A particle in a polyomino of 19 squares

· A B C · ·
· D E F G H
· · I J K L
· M N O · ·
P Q R S · ·

A to S are unit squares. Bound the lowest eigenvalue λ of the continuum −∇² in the lettered region, with ψ = 0 on its walls. Is the five-point finite-difference eigenvalue a bound here?

Bounds are rounded outwards (lower ones down, upper ones up). Gaps and percentages come from the printed bounds.

Enlarging the region lowers λ, so the enclosing 6×5 box gives λ ≥ π²(1/36 + 1/25) ≥ 0.6689. Rounding it into a disc of the same area 19 also lowers it (Faber–Krahn), so λ ≥ 2.4048²π/19 ≥ 0.9562. Along a wall-to-wall chord of length ℓ, the kinetic energy is at least π²/ℓ² per unit probability. Summed over the axis-parallel chords through a point, 1/ℓ² is 1/25 + 1/25 = 2/25 in E and F; 1/25 + 1/16 = 41/400 in I, J, R and S; 1/25 + 1/9 = 34/225 in B, C, N and O; 1/25 + 1/4 = 29/100 in D, G and H; 1/16 + 1/4 = 5/16 in K, L and Q; 1/9 + 1/4 = 13/36 in A and M; and no less in P. So λ ≥ 2π²/25 ≥ 0.7895.

The inscribed 2×5 rectangle BCEFIJNORS gives λ ≤ 29π²/100 ≤ 2.863. A better trial state mixes the normalized ground states of four rectangles, each extended by zero: u₁ on BCEFIJNORS (2×5, level 2.863), u₂ on EFGHIJKL (4×2, level 3.085), u₃ on ABCDEF (3×2, level 3.565) and u₄ on MNOQRS (3×2, level 3.565). Where they overlap, (∫uᵢuⱼ, ∫∇uᵢ·∇uⱼ) is (0.442, 0.448) for u₁u₂; (0.369, 0.551) for u₁u₃ and u₁u₄; (0.140, −0.385) for u₂u₃. These are rounded to the safe side, and ψ = 10u₁ + 10u₂ + 7u₃ + 2u₄ has ∫ψ² ≥ 427.42 and ∫|∇ψ|² ≤ 918.625, so λ ≤ 2.150.

Hersch's method gives each shared edge its own number p, and adds p∫ψ² over that edge to the energy on one side and −p∫ψ² on the other, which changes nothing in total. Each square then separates into intervals with these Robin coefficients at their ends (∞ at walls), and λ is at least the lowest square's level. The table gives each interval's two coefficients and its ground state, with rounded constants and coordinates measured within the square, and adds up the exact levels, each rounded down.

square | x ends: ground state | y ends: ground state | level ≥
A | (∞, −0.81): sin(0.741x) | (−0.59, ∞): sin(1.06(1−y)) | 0.548 + 1.133 = 1.681
B | (0.81, −0.01): cos(0.787x − 0.80) | (−0.62, ∞): sin(1.03(1−y)) | 0.619 + 1.057 = 1.676
C | (0.01, ∞): sin(1.58(1−x)) | (−1.26, ∞): sinh(0.907(1−y)) | 2.487 − 0.822 = 1.665
D | (∞, −1.55): sinh(1.36x) | (∞, 0.59): sin(1.88y) | −1.843 + 3.517 = 1.674
E | (1.55, −0.15): sin(0.884x + 0.52) | (0.35, 0.62): cos(0.940y − 0.36) | 0.782 + 0.883 = 1.665
F | (0.15, 0.9): cos(0.929x − 0.16) | (−0.05, 1.26): cos(0.897y + 0.056) | 0.863 + 0.803 = 1.666
G | (−0.9, 1.26): sinh(0.833(1−x) + 0.80) | (−0.05, ∞): sin(1.54(1−y)) | −0.695 + 2.366 = 1.671
H | (−1.26, ∞): sinh(0.907(1−x)) | (0.01, ∞): sin(1.58(1−y)) | −0.822 + 2.487 = 1.665
I | (∞, −0.17): sin(1.45x) | (−0.06, −0.35): cosh(0.670y − 0.090) | 2.115 − 0.449 = 1.666
J | (0.17, 0.98): cos(0.966x − 0.17) | (0.88, 0.05): cos(0.857y − 0.80) | 0.934 + 0.734 = 1.668
K | (−0.98, 1.24): sinh(0.940(1−x) + 0.99) | (∞, 0.05): sin(1.60y) | −0.883 + 2.566 = 1.683
L | (−1.24, ∞): sinh(0.869(1−x)) | (∞, −0.01): sin(1.56y) | −0.756 + 2.447 = 1.691
M | (∞, −1.48): sinh(1.26x) | (0.44, ∞): sin(1.81(1−y)) | −1.586 + 3.273 = 1.687
N | (1.48, 0.01): cos(0.991x − 0.98) | (0.78, 0.06): cos(0.828y − 0.76) | 0.981 + 0.685 = 1.666
O | (−0.01, ∞): sin(1.56(1−x)) | (0.91, −0.88): sinh(0.874y + 1.9) | 2.447 − 0.764 = 1.683
P | (∞, −2.88): sinh(2.86x) | (∞, ∞): sin(πy) | −8.187 + 9.869 = 1.682
Q | (2.88, −0.66): sin(0.427x + 0.15) | (∞, −0.44): sin(1.23y) | 0.182 + 1.503 = 1.685
R | (0.66, 0.48): cos(1.02x − 0.58) | (∞, −0.78): sin(0.795y) | 1.033 + 0.631 = 1.664
S | (−0.48, ∞): sin(1.19(1−x)) | (∞, −0.91): sin(0.515y) | 1.407 + 0.265 = 1.672

Hence λ ≥ 1.664, set by R. Subdividing tightens this. Each row below uses the optimal p on its grid for the lower bound, and Rayleigh–Ritz with piecewise biquadratic functions for the upper one. Graded parts grow as 1:3:5:… from both ends.

parts per side | numbers p | functions | lower | upper | gap/upper | time
1 | 26 | 53 | 1.670 | 1.887 | 11% | 10 ms
2 equal | 128 | 257 | 1.756 | 1.865 | 5.8% | 20 ms
4 equal | 560 | 1121 | 1.807 | 1.857 | 2.7% | 60 ms
8 equal | 2336 | 4673 | 1.831 | 1.854 | 1.2% | 0.2 s
8 graded | 2336 | 4673 | 1.839 | 1.852 | 0.70% | 0.2 s
16 graded | 9536 | 19073 | 1.8478 | 1.8513 | 0.19% | 1.3 s

The certificate's 1.664 closes 79% of the gap between Faber–Krahn's 0.9562 and the upper bound 1.8513.

On a box, the five-point Laplacian always underestimates λ. On this region it gives, in floating point:

spacing | inner points | eigenvalue | verdict
1/2 | 53 | 1.9445 | too high
1/3 | 136 | 1.9137 | too high
1/4 | 257 | 1.8967 | too high
1/6 | 613 | 1.8794 | too high
1/8 | 1121 | 1.8711 | too high
1/12 | 2593 | 1.8632 | too high
1/16 | 4673 | 1.8595 | too high
1/24 | 10657 | 1.8561 | too high

So it is not a lower bound here.